The saturation field of the Hubbard model on the tetragonal lattice

Spin-½ electrons move on an infinite three-dimensional lattice. The bond vectors, in the lattice basis, are of two types:
  α (in the layers): (1,0,0), (0,1,0), with t = 1
  β (between layers): (0,0,1), with t = 0.8
Each site has six bonds.

  H = −Σ_bonds t T_ij + Σ_sites U d_i,

with T_ij = Σ_σ (c†_iσ c_jσ + h.c.), n_i = n_i↑ + n_i↓ and d_i = n_i↑ n_i↓. Here U = 6. There is n = 1 electron per site. A field adds −ω times the total Sᶻ. What is the least ω = ω_c at which the state with all spins up is a ground state?

Bounds are rounded outwards (lower ones down, upper ones up), and Lanczos's values of Δ up. Percentages come from the printed bounds.

A lower bound on ω_c. The polarized state cannot hop, and is an eigenstate of H with energy 0 per site. If one flipped spin changes H by Δ, a dilute gas of them wins for ω < −Δ. Apply S⁻_i, summed over the cells R with phase exp(ik·R) at k = (π, π, π). Lanczos's recursion from this state has the diagonal elements 0, 6, 6, 6, 6 and squared couplings 21.12, 8604/275, ≈32.693, ≈30.212. Numbers marked ≈ are rounded from exact fractions, which the later steps use. Two vectors give Δ = 3 − √(9 + 21.12) ≤ −2.4881, and further ones −3.4444, −3.9779 and −4.2864.
A larger basis has every configuration, up to translation, that H reaches in a few steps from a flip within one site. With 129 of them, the lowest Δ is about 0.000 at k = (0, 0, 0), −0.412 at (0, 0, π/2), −0.800 at (0, 0, π), −1.211 at (0, π, 0), −2.275 at (0, π, π), −2.792 at (π, π, 0) and −4.314 at (π, π, π). At k = (π, π, π) the proved bounds are:
steps | configurations | ω_c is at least
1 | 7 | 2.4881
2 | 25 | 3.4459
3 | 63 | 3.9872
4 | 129 | 4.3139
6 | 377 | 4.6668
8 | 833 | 4.8433
The flip can also fall apart. A hole at k = (π, π, π) changes H by at most −5.6000, and a distant down electron at k = (0, 0, 0) by at most 0.4000, so ω_c ≥ 5.2, which is better.

An upper bound. Spread the terms of one cell of H − ωSᶻ − μ Σ n_i over equivalent places in a cluster operator h, or in several (I, II, …). The whole is then a positive sum of symmetric copies of these, so if all spins up is lowest in each, it is an exact ground state. The table has the least ω for which this was proved, with each type of term's total shared equally and with the shares optimized. In equal sharing, each of several clusters counts once for every symmetric copy that it has per cell. Sites are named by position, so 100 is the site at (1,0,0).
row | sites | bonds | equal weights | optimized | excess over 5.2 | seconds
(a) | 000 010; 000 001 | 1α; 1β | 9.370 | 8.595 | 65% | <0.1
(b) | 000 001 010 | 1α 1β | 10.003 | 7.723 | 49% | <0.1
(c) | 000 001 010 011 | 2α 2β | 7.399 | 7.399 | 42% | <0.1
(d) | 000 001 010 100 | 2α 1β | 9.515 | 7.243 | 39% | <0.1
(e) | 000 001 010 100 110 | 4α 1β | 8.012 | 6.977 | 34% | 0.2
(f) | 001 010 011 021 111 | 3α 1β | 10.400 | 6.929 | 33% | 0.1
(g) | 000 001 010 011 100 110 | 5α 2β | 7.313 | 6.773 | 30% | 0.6
(h) | 011 101 110 111 121 211 | 4α 1β | 11.664 | 6.709 | 29% | 0.7
(i) | 000 001 010 011 100 101 110 | 6α 3β | 7.077 | 6.627 | 27% | 2
(j) | 011 101 110 111 112 121 211 | 4α 2β | 12.250 | 6.535 | 26% | 1

Row (a), with sites numbered from 1 as listed, has bonds α 12 in I and β 12 in II. At ω = 8.6 and μ = 1.371, take
  h on I = −2 T_12 + 4.286(d_1 + d_2)/2 − 0.967(n_1 + n_2)/2 − 6.143(Sᶻ_1 + Sᶻ_2)/2.
  h on II = −0.8 T_12 + 1.714(d_1 + d_2)/2 − 0.404(n_1 + n_2)/2 − 2.457(Sᶻ_1 + Sᶻ_2)/2.
All spins up has −4.0385 and −1.6325. With Sᶻ lower by ½, 1, 3/2, … the lowest levels exceed that by about 0.02, 0.002, 3.09, 6.14 on I; 0.02, 0.0006, 1.24, 2.46 on II. So ω_c ≤ 8.6. The table's 8.595 has a separate certificate, not shown, with less rounded coefficients.

Row (b) has bonds α 13, β 12. At ω = 7.73 and μ = 3.006, take
  h = −2 T_13 − 0.8 T_12 + 4.262 d_1 − 0.581 d_2 + 2.319 d_3 − 2.133 n_1 + 0.288 n_2 − 1.161 n_3 − 3.864 Sᶻ_1 − 1.105 Sᶻ_2 − 2.761 Sᶻ_3.
All spins up has −6.871. The levels exceed that by about 0.002, 0.003, 0.57, 1.42, 5.49, 7.73. So ω_c ≤ 7.73. The table's 7.723 has a separate certificate.

Row (g) has bonds α 13 15 24 36 56, β 12 34. At ω = 6.78 and μ = 3.333, take
  h = −0.875 T_13 − 0.912(T_15 + T_36)/2 − 0.057 T_24 − 0.156 T_56 − 0.8(T_12 + T_34)/2 + 4.329(d_1 + d_3)/2 + 0.608(d_2 + d_4)/2 + 1.063(d_5 + d_6)/2 − 2.276(n_1 + n_3)/2 − 0.415(n_2 + n_4)/2 − 0.642(n_5 + n_6)/2 − 4.202(Sᶻ_1 + Sᶻ_3)/2 − 1.102(Sᶻ_2 + Sᶻ_4)/2 − 1.476(Sᶻ_5 + Sᶻ_6)/2.
All spins up has −6.723. The levels exceed that by about 0.05, 0.001, 0.28, 0.46, 0.76, 0.95, 1.41, 1.73, 2.76, 3.36, 5.51, 6.78. So ω_c ≤ 6.78. The table's 6.773 has a separate certificate.

Row (h) has bonds α 14 24 45 46, β 34. At ω = 6.71 and μ = 3.541, take
  h = −2(T_14 + T_24 + T_45 + T_46)/4 − 0.8 T_34 + 1.555(d_1 + d_2 + d_5 + d_6)/4 + 0.69 d_3 + 3.755 d_4 − 1.139(n_1 + n_2 + n_5 + n_6)/4 − 0.435 n_3 − 1.967 n_4 − 2.347(Sᶻ_1 + Sᶻ_2 + Sᶻ_5 + Sᶻ_6)/4 − 1.008 Sᶻ_3 − 3.355 Sᶻ_4.
All spins up has −6.896. The levels exceed that by about 0.01, 0.0002, 0.31, 0.54, 0.85, 1.09, 1.42, 1.64, 2.16, 2.42, 5.37, 6.71. So ω_c ≤ 6.71. The table's 6.709 has a separate certificate.

Row (j) is best, and equal weights reach only 7.077. Result: 5.2 ≤ ω_c ≤ 6.535. So no larger complex can lie more than 1.335 per flip below the best of the trial states. The upper bound comes from row (j), by a separate certificate that is not shown.